A two-dimensional donor with Rashba coupling, in a Zeeman field

In effective atomic units, H = ½p² + ½(σ_xp_y − σ_yp_x) − σ_z − 1/r, with Pauli matrices σ. Enclose E, the second level with J_z = L_z + σ_z/2 = 1/2, in the 2D continuum.

Bounds are rounded outwards (lower ones down, upper ones up), and each ε up to which W ≥ 0 is proved is rounded down. Gaps and percentages come from the printed numbers.

Without the attraction, H₀ has the lowest band ½p² − √((½p_y)² + (½p_x)² + 1²). At its minimum the spin lies along the field, and the energy is E₀ = −1.

Giving 0.385p² to the attraction puts its second level in this sector, n = 3/2, at −(2/9)/0.77. Then the band of H₀ − 0.385p² starts at −0.5²/0.46 − 0.23·1²/0.5 = −577/575. Together, E ≥ −1.2921.

To prove E ≥ ε, show that H − ε has at most one negative eigenvalue. For a share t of the kinetic energy, write H − ε = [t(p² + λ²)/2 − 1/r] + W. The bracket is diagonal in the Sturmians, which are Coulomb functions with the common exponent λ and ⟨1/r⟩ = 1. Its entries are tλn − 1, with n = radial nodes + |m| + ½, so only the first few are negative. If W ≥ 0, then W ≥ WP(PWP)⁻¹PW for any projector P (Aronszajn), and with P on a few Sturmians that leaves a finite matrix.

Now P takes all Sturmians with n ≤ N. The upper bound is Rayleigh–Ritz's in the same shells, with its own λ, and both are checked in interval arithmetic.
N | functions | λ | t | lower | upper | gap/binding | seconds, given λ
3/2 | 3 | 0.85 | 0.754 | −1.273 | −1.222 | 0.20 | 0.01
5/2 | 5 | 1.1 | 0.43 | −1.2622 | −1.26043 | 0.0068 | 0.01
9/2 | 9 | 1.1 | 0.43 | −1.2610534 | −1.2610458 | 2.9e-5 | 0.009
13/2 | 13 | 1.1 | 0.43 | −1.261051024 | −1.261051006 | 6.9e-8 | 0.009
The binding energy obeys 0.261051006 ≤ E₀ − E ≤ 0.261051024, and relative gaps use its lower end. The earlier lower bound falls short of the best upper one by 12% (shared kinetic energy).

At N = 9/2 and λ = 1.1, a small t leaves more Sturmians with tλn < 1, and a large t makes W ≥ 0 fail sooner:
t | 1/(tλ) | W ≥ 0 is proved up to ε = | lower
0.04 | 22.7 | −1.0242 | none found
0.1 | 9.09 | −1.0605 | none found
0.2 | 4.55 | −1.1210 | −1.261111
0.43 | 2.11 | −1.2602 | −1.2610534
0.71 | 1.28 | −1.4296 | −1.430

The best Ritz function's moments (uncertified) are ⟨1/r⟩ ≈ 0.499, ⟨r⟩ ≈ 3.00, ⟨σ_xp_y − σ_yp_x⟩ ≈ −0.168 and ⟨σ_z⟩ ≈ 0.970. The weights of abs(m) = 0 and 1 are 0.9848 and 0.0152.

Other levels, bounded the same way:
sector | level | lower | upper | level − E ≥ | ≤
J_z = −1/2 | 1 | −1.64199 | −1.64198 | −0.38094 | −0.38092
J_z = 3/2 | 1 | −1.27753 | −1.27752 | −0.01648 | −0.01646
J_z = −3/2 | 1 | −1.10866 | −1.10865 | 0.15239 | 0.15241
J_z = 1/2 | 1 | −3.14906 | −3.14905 | −1.88801 | −1.88799

Varying the Zeeman field:
Zeeman field | E₀ | binding at least | at most
0 | −0.125 | 0.28529 | 0.28530
0.5 | −0.5 | 0.28642 | 0.28643
1 | −1 | 0.26105 | 0.26106
2 | −2 | 0.24413 | 0.24414
4 | −4 | 0.23407 | 0.23408
So the binding energy isn't monotonic in it.